Moment hierarchy for a compass-type model on the J₁–J₂ body-centred cubic lattice, K = (−1, −1)

Spins 1/2 with Pauli matrices σ = (X, Y, Z) sit on the infinite J₁–J₂ body-centred cubic lattice. Its 3D cell has two sites (A1, A2), and A2(−1,0,0) is A2 shifted by (−1,0,0) cells. Each cell's 14 bonds form two symmetry classes:
class 1, K₁ = −1: x-bonds A1–A2, A1–A2(−1,0,0), A1–A2(0,−1,0), A1–A2(0,0,1), A1–A2(−1,−1,0), A1–A2(−1,0,1), A1–A2(0,−1,1), A1–A2(−1,−1,1) (first neighbours, making a connected net)
class 2, K₂ = −1: y-bonds A1–A1(1,0,0), A1–A1(0,1,0), A1–A1(0,0,1); z-bonds A2–A2(1,0,0), A2–A2(0,1,0), A2–A2(0,0,1) (second neighbours, making separate nets)
H = Σ K σᵞᵢσᵞⱼ counts each bond once. Here γ is the bond's own axis. Bound the ground-state energy per site, e.

Bounds and proved ranges are rounded outwards (lower ends down, upper ends up), and a tiny safety margin can shift even round values. Gaps and percentages come from the printed numbers.

Let k₁, k₂ be the means of ⟨σᵞσᵞ⟩ over each class. Then e = −4k₁ − 3k₂. A symmetry that permutes the bonds' axes permutes X, Y and Z with them, by a rotation that includes time reversal if the permutation is odd. Squares give a first bound. Products are symmetrized, so that anticommuting strings cancel, and a string outside H is bounded by ±1.
Call A1 site 0 and A2, A2(−1,0,0), A2(0,−1,0), A2(0,0,1), A2(−1,−1,0), A2(−1,0,1), A2(0,−1,1), A2(−1,−1,1), A1(1,0,0), A1(−1,0,0), A1(0,1,0), A1(0,−1,0), A1(0,0,1), A1(0,0,−1) sites 1 to 14, with T₁ = X₀X₁+X₀X₂+X₀X₃+X₀X₄+X₀X₅+X₀X₆+X₀X₇+X₀X₈ and T₂ = Y₀Y₉+Y₀Y₁₀+Y₀Y₁₁+Y₀Y₁₂+Y₀Y₁₃+Y₀Y₁₄. For V = −10 + T₁ + T₂,
  0 ≤ V² = 100 − 20T₁ − 20T₂ + T₁² + 2T₁T₂ + T₂².
On average T₁ = 8k₁, T₂ = 6k₂, T₁² ≤ 64, T₁T₂ = 0 and T₂² ≤ 36, so −160k₁ − 120k₂ ≥ −200.
Multiplying by 0.025 gives e ≥ −5.0000.

Any state bounds e from above. These repeat a unit along the given cell vectors, perhaps with commuting or disjoint gates on top, so that interval arithmetic can evaluate them on the infinite lattice.
optimized unit | repeated by | e ≤
two unentangled spins | (1,0,0) (0,1,0) (0,0,1) | −4 + 10⁻⁶
two spins with 14 commuting gates exp(−iθSᶻSᶻ), one a bond, in local axes | (1,0,0) (0,1,0) (0,0,1) | −4.0928
one 16-site cluster | (2,0,0) (0,2,0) (0,0,2) | −4.0476
one 16-site cluster joined by four 4-site gates | (2,0,0) (0,2,0) (0,0,2) | −4.0632

The matrix ⟨P†Q⟩ over any list of operators is positive semidefinite in every state. A ground state averaged over symmetries keeps its energy, so entries can be equated under translations and 96 point operations, and many vanish or coincide by spin symmetries and time reversal. Optimizing over the remaining entries, or moments, is a semidefinite program, whose dual certificate is verified in interval arithmetic. The list is centred on A1, with 1 included, and reach is the sum of an operator's sites' distances from the centre, in bonds. For example, with A1, A2, A1(1,0,0), A2(−1,0,0) as sites 0 to 3, the matrix's real part includes
P \ Q | X₀ | X₁ | X₃ | iZ₀Y₂
X₀ | 1 | k₁ | k₁ | k₂
X₁ | k₁ | 1 | ⟨X₁X₃⟩ | 0
X₃ | k₁ | ⟨X₁X₃⟩ | 1 | 0
iZ₀Y₂ | k₂ | 0 | 0 | 1

rung | operators added (how many) | moments | e ≥ | relative gap to −4.0928 | uncertified k₁, k₂ | seconds
1 | X, Y, Z to reach 1 (45); H's own bond strings to reach 1 (14) | 14 | −5.0001 | 22% | 0.80, 0.60 | <0.1
2 | X, Y, Z to reach 3 (525); H's own bond strings to reach 3 (160) | 209 | −5.0001 | 22% | 0.80, 0.60 | 0.7
3 | other Pauli strings on bonds to reach 2 (400) | 434 | −4.1125 | 0.48% | 0.96, 0.09 | 2
4 | products of spins two steps apart to reach 2 (945) | 1707 | −4.1053 | 0.31% | 0.97, 0.08 | 13

Starting from rung 3's −4.1125, each group of operators is either dropped or extended by one shell, and the extensions' gains were used to choose rung 4:
operators | e ≥ if dropped | next reach (how many) | moments | e ≥ if extended
X, Y, Z | −4.2009 | not run | – | –
H's own bond strings | −4.1125 | 4 (304) | 570 | −4.1125
other Pauli strings on bonds | −5.0001 | 3 (1280) | 1125 | −4.1097
products of spins two steps apart | absent | 2 (945) | 1707 | −4.1053
Dropping other Pauli strings on bonds costs most, 0.8876 or 4506% of that rung's gap. Of the extensions that were run, that of products of spins two steps apart gains most, 0.0072 or 37% of that rung's gap.

Rung 4 raises the −5.0000 worked out above to −4.1053, with a separate certificate that isn't printed. So −4.1053 ≤ e ≤ −4.0928, which is 0.0928 to 0.1053 below the unentangled state's −4. Minimizing and maximizing a mean under rung 3 and e ≤ −4.0928 bounds it too.
symmetry-averaged mean | rung 4, uncertified | best trial state | proved range
k₁ | 0.967 | 0.977 | 0.917 to 0.989
k₂ | 0.079 | 0.061 | 0.046 to 0.141

At other values of K₂, rung 3 and a state with commuting gates, its repeating unit and angles chosen afresh for each row, give these bounds, beside the rung's uncertified means:
K₂ | e ≥ | e ≤ | relative gap | k₁ | k₂
−1.75 | −5.3681 | −5.3478 | 0.38% | 0.07 | 0.97
−1.5 | −4.6542 | −4.6152 | 0.85% | 0.13 | 0.92
−1.25 | −4.2010 | −4.1442 | 1.4% | 0.88 | 0.18
−0.75 | −4.0601 | −4.0524 | 0.19% | 0.98 | 0.06
−0.5 | −4.0260 | −4.0233 | 0.067% | 0.99 | 0.04
0 | −4.0001 | −3.9999 | 0.0050% | 1.00 | 0.00